Rabi model with a Stark term: which of two sectors lies lower

A doublet (σz = ±1, σ₊ = σ₋† = |↑⟩⟨↓|) couples to an untruncated oscillator a. In units of a's quantum,
H = a†a + 1.5σz − 0.25σz a†a + 0.2(a + a†)(σ₊ + σ₋).
E₁ is the lowest energy among the states that H connects to |0,↓⟩ (no quanta), and E₂ the same for |0,↑⟩. Enclose E₂ − E₁.

Bounds are rounded outwards (lower ones down, upper ones up), and pivots are rounded down. Gaps come from the printed numbers.

First sector. aσ₊ annihilates |0,↓⟩, and a†σ₊ and a†σ₋ alternately generate |0,↓⟩, |1,↑⟩, |2,↓⟩, |3,↑⟩, |4,↓⟩, …. In this chain d(n) = ⟨n|H|n⟩ and β(n) = ⟨n−1|H|n⟩², counting sites from 0.
|2j,↓⟩: d(2j) = 2j − 1.5 + 0.25(2j) = 2.5j − 1.5, β(2j) = 0.04(2j).
|2j+1,↑⟩: d(2j+1) = (2j+1) + 1.5 − 0.25(2j+1) = 1.5j + 2.25, β(2j+1) = 0.04(2j+1).
Thus d = −1.5, 2.25, 1, 3.75, 3.5, 5.25, 6, 6.75, … and β = 0, 0.04, 0.08, 0.12, 0.16, 0.2, 0.24, 0.28, ….

Second sector. aσ₋ annihilates |0,↑⟩, and a†σ₋ and a†σ₊ alternately generate |0,↑⟩, |1,↓⟩, |2,↑⟩, |3,↓⟩, |4,↑⟩, ….
|2j,↑⟩: d(2j) = 2j + 1.5 − 0.25(2j) = 1.5j + 1.5, β(2j) = 0.04(2j).
|2j+1,↓⟩: d(2j+1) = (2j+1) − 1.5 + 0.25(2j+1) = 2.5j − 0.25, β(2j+1) = 0.04(2j+1).
Thus d = 1.5, −0.25, 3, 2.25, 4.5, 4.75, 6, 7.25, … and β = 0, 0.04, 0.08, 0.12, 0.16, 0.2, 0.24, 0.28, ….

In the first sector, ψ = (20, −1) has Σψ² = 401 and Σdψ² = −600 + 2.25 = −597.75, and the links subtract 2(20√0.04) ≥ 8, so ⟨H⟩ ≤ (−597.75 − 8)/401 ≤ −1.51. For any weight q > 0, a link can lower the energy by at most qψ(n)² + (β/q)ψ(n−1)², by a completed square. So H ≥ diag R, with R(n) = d(n) − q(n) − β(n+1)/q(n+1) and q(0) = 0. In the second sector, q(2j) = 0.64(2j) and q(2j+1) = 0.64(2j+1) give
R(2j) = 1.5j + 1.5 − 0.64(2j) − 0.0625 = 0.22j + 1.4375,
R(2j+1) = 2.5j − 0.25 − 0.64(2j+1) − 0.0625 = 1.22j − 0.9525.
Beyond site 3, R(n) ≥ R(5) = 1.4875 ≥ x = −0.298, so there the pivots of H − x, eliminated inwards by p(n) = d(n) − x − β(n+1)/p(n+1), are at least q(n). From q(4) = 2.56, rounding down:
p(3): 2.548 − 0.16/2.56 → 2.485
p(2): 3.298 − 0.12/2.485 → 3.249
p(1): 0.048 − 0.08/3.249 → 0.023
p(0): 1.798 − 0.04/0.023 → 0.058
All are positive, so E₂ ≥ −0.298 > −1.51 ≥ E₁.

Conversely, for E₂, ψ = (1, −10, 1) has Σψ² = 102 and Σdψ² = 1.5 − 25 + 3 = −20.5, and the links subtract 2(10√0.04 + 10√0.08) ≥ 9.65, so ⟨H⟩ ≤ (−20.5 − 9.65)/102 ≤ −0.295. For E₁, q(2j) = 0.64(2j) and q(2j+1) = 0.64(2j+1) give
R(2j) = 2.5j − 1.5 − 0.64(2j) − 0.0625 = 1.22j − 1.5625,
R(2j+1) = 1.5j + 2.25 − 0.64(2j+1) − 0.0625 = 0.22j + 1.5475.
Beyond site 3, R(n) ≥ R(4) = 0.8775 ≥ x = −1.512, and from q(4) = 2.56:
p(3): 5.262 − 0.16/2.56 → 5.199
p(2): 2.512 − 0.12/5.199 → 2.488
p(1): 3.762 − 0.08/2.488 → 3.729
p(0): 0.012 − 0.04/3.729 → 0.001
Hence 1.212 ≤ E₂ − E₁ ≤ −0.295 + 1.512 = 1.217.

With more digits, and the two gaps' sum relative to the splitting of about 1.21:
last site kept | E₁ | E₂ | both gaps/splitting | decided | time
1 | [−1.51082, −1.51063] | [−0.335, −0.272] | 0.052 | yes | 6 ms
2 | [−1.5107295, −1.5107271] | [−0.29700, −0.29653] | 3.9e-4 | yes | 5 ms
3 | [−1.510727977, −1.510727966] | [−0.2968869, −0.2968780] | 7.4e-6 | yes | 6 ms
So 1.2138410 ≤ E₂ − E₁ ≤ 1.2138500 from the last row, against 1.25 without the coupling. The last row's upper states have ⟨a†a⟩ ≈ 0.00294 and ⟨σz⟩ ≈ −0.994, against ⟨a†a⟩ ≈ 0.996 and ⟨σz⟩ ≈ −0.961 (uncertified).

With the couplings scaled by λ:
λ | E₂ − E₁
0.25 | [1.24, 1.25]
0.5 | [1.24, 1.25]
0.75 | [1.22, 1.23]
1 | [1.21, 1.22]
1.25 | [1.19, 1.20]
1.5 | [1.17, 1.18]
2 | [1.11, 1.12]